Exactly solvable pieces for the spin-1/2 Heisenberg model on the stacked Cairo pentagonal lattice, J = (1, 1, 1, 1)

Spins 1/2 sit on the infinite stacked Cairo pentagonal lattice (identical layers directly above each other). Its 3D cell has six sites (A1, A2, B1 to B4), and B2(0,−1,0) is B2 shifted by (0,−1,0) cells. Each cell's 16 bonds form four symmetry classes:
class 1, J₁ = 1: A1–B1, A1–B2(0,−1,0), A1–B3, A1–B4, A2–B1(1,0,0), A2–B2, A2–B3, A2–B4(1,1,0) (in a layer, making sheets)
class 2, J₂ = 1: B1–B2, B3–B4(1,0,0) (in a layer, making dimers)
class 3, J₃ = 1: A1–A1(0,0,1), A2–A2(0,0,1) (between layers, making chains)
class 4, J₄ = 1: B1–B1(0,0,1), B2–B2(0,0,1), B3–B3(0,0,1), B4–B4(0,0,1) (between layers, making chains)
H = Σ J Sᵢ·Sⱼ counts each bond once, with ħ = 1. Bound the ground-state energy per site, e.

Decimal bounds are rounded outwards (lower ones down, upper ones up). Gaps and percentages come from the printed numbers.

Let cₖ be the mean of ⟨S·S⟩ over class k. The classes have 4/3, 1/3, 1/3 and 2/3 bonds per site, so e = (4/3)c₁ + (1/3)c₂ + (1/3)c₃ + (2/3)c₄. An operator inequality on a small piece, averaged over its symmetry copies, constrains c₁, c₂, c₃ and c₄ in any state. Minimizing e under such constraints gives a lower bound. A piece's sites are numbered as listed, and a sum of spins shares its letter with its quantum number.

Single bonds allow −3/4 ≤ c₁, c₂, c₃, c₄ ≤ 1/4, so e ≥ −2, with the optimum c = (−3/4, −3/4, −3/4, −3/4).

Stars.
(a) On the five-arm star {B1, A1, B2, A2(−1,0,0), B1(0,0,1), B1(0,0,−1)}, K = S₂+…+S₆ and T = S₁+K give S₁·K = (1/2)T(T+1) − (1/2)K(K+1) − 3/8, with minimum −7/4 at (K, T) = (5/2, 2) (next −5/4 at (3/2, 1), then −3/4 at (1/2, 0)). Its bonds 1–2, 1–4 (class 1), 1–3 (class 2) and 1–5, 1–6 (class 4) give 2c₁ + c₂ + 2c₄ ≥ −7/4, which the last optimum's −15/4 violates.
(b) On the six-arm star {A1, B1, B3, B4, A1(0,0,1), A1(0,0,−1), B2(0,−1,0)}, K = S₂+…+S₇ and T = S₁+K give S₁·K = (1/2)T(T+1) − (1/2)K(K+1) − 3/8, with minimum −2 at (K, T) = (3, 5/2) (next −3/2 at (2, 3/2), then −1 at (1, 1/2)). Its bonds 1–2, 1–3, 1–4, 1–7 (class 1) and 1–5, 1–6 (class 3) give 4c₁ + 2c₃ ≥ −2, which the last optimum's −9/2 violates.
By (a) and (b), e = (1/3)(2c₁ + c₂ + 2c₄) + (1/6)(4c₁ + 2c₃) ≥ −7/12 − 1/3 = −11/12, now at c = (−1/4, −3/4, −1/2, −1/4).

Complete multipartite pieces.
(c) On the square {A1, B1(0,0,1), B1, A1(0,0,1)} (opposite corners first), K = S₁+S₂, L = S₃+S₄ and T = K+L give K·L = (1/2)T(T+1) − (1/2)L(L+1) − (1/2)K(K+1), with minimum −2 at (K, L, T) = (1, 1, 0) (next −1 at (1, 1, 1)). Its bonds 1–3, 2–4 (class 1), 1–4 (class 3) and 2–3 (class 4) give 2c₁ + c₃ + c₄ ≥ −2, which the last optimum's −5/4 satisfies.
They gain nothing, as c = (−1/4, −3/4, −1/2, −1/4) still satisfies both inequalities kept for these pieces. The other is 2c₂ + 2c₄ ≥ −2, from equal weights on the square {B1, B2(0,0,1), B2, B1(0,0,1)} (opposite corners first).

Trial states give upper bounds.
Point the spins in a plane, with A1 at 0°, A2 at 90°, B1 at 135°, B2 at 315°, B3 at 225°, B4 at 225°, and turn them by 180°, 180° and 180° per cell along the three axes. Then c₁ = (1/4)cos 135°, c₂ = (1/4)cos 180°, c₃ = (1/4)cos 180° and c₄ = (1/4)cos 180°, so e ≤ −0.5690.
Put B1, B2, B3 and B4 down and A1 and A2 up, reversing with each step along the third axis. Then 8 of 8, 0 of 2, 2 of 2 and 4 of 4 bonds are antiparallel, so c = (−1/4, 1/4, −1/4, −1/4) and e ≤ −1/2 = −0.5.
On each antiparallel bond, with i up and j down, now apply exp(−2iθ SˣᵢSʸⱼ), and write s = sin θ, u = cos θ. These gates commute, and a partner of spin S shortens a site's mean spin by u^(2S). Summing 2S over a site's partners gives m = 6 (A1, A2) and 4 (B1, B2, B3, B4). With g = uᵐ⁻¹, a gated bond's ⟨S·S⟩ is multiplied by gᵢgⱼ + s(gᵢ + gⱼ), and any other's by u^(2S) for each partner that its ends don't share:
  c₁ = −(1/4)u⁸ − (1/4)su³ − (1/4)su⁵
  c₂ = (1/4)u⁸
  c₃ = −(1/4)u¹⁰ − (1/2)su⁵
  c₄ = −(1/4)u⁶ − (1/2)su³
At s = 0.24, c ≈ (−0.3038, 0.1972, −0.2893, −0.3190) and e ≤ −0.6484.

Each row keeps the pieces above it, except in the last column. Gaps run from the exact fractions above to the −0.6484 of the gated state, relative to its magnitude.
pieces added | inequalities kept for these pieces (the strongest for each left side) | e ≥ | gap | e ≥ from these and single bonds
single bonds | 8 | −2.0000 | 208% | −2.0000
stars | 18 | −0.9167 | 41% | −0.9167
complete multipartite pieces | 2 | −0.9167 | 41% | −1.5000
The last column also rests on:
  for complete multipartite pieces, e = (2/3)c₁ + (1/3)(2c₁ + c₃ + c₄) + (1/6)(2c₂ + 2c₄) ≥ −1/2 − 2/3 − 1/3 = −3/2
Of the inequalities kept in all rows together, 16 aren't printed above, as no bound in the table needs them.

So −0.9167 ≤ e ≤ −0.6484. The gated state leaves slack 0.7016 in (a) and 0.2062 in (b). Multiplied by 1/3 and 1/6, that is 87% and 13% of the gap of 0.2683. With e ≤ −0.6484, single bonds and the lettered inequalities force c₁ ≥ −0.625.

Varying J₃ alone also uses:
  4c₁ ≥ −3/2, from equal weights on the four-arm star {A1, B1, B3, B4, B2(0,−1,0)}
  2c₁ + 2c₃ ≥ −3/2, from equal weights on the four-arm star {A1, B1, B3, A1(0,0,1), A1(0,0,−1)}
The bound is then a broken line:
J₃ | optimal c | e ≥
0 to 1 | (−3/8, −1/2, −1/4, −1/4) | −5/6 − (1/12)J₃
1 to 2 | (−1/4, −3/4, −1/2, −1/4) | −3/4 − (1/6)J₃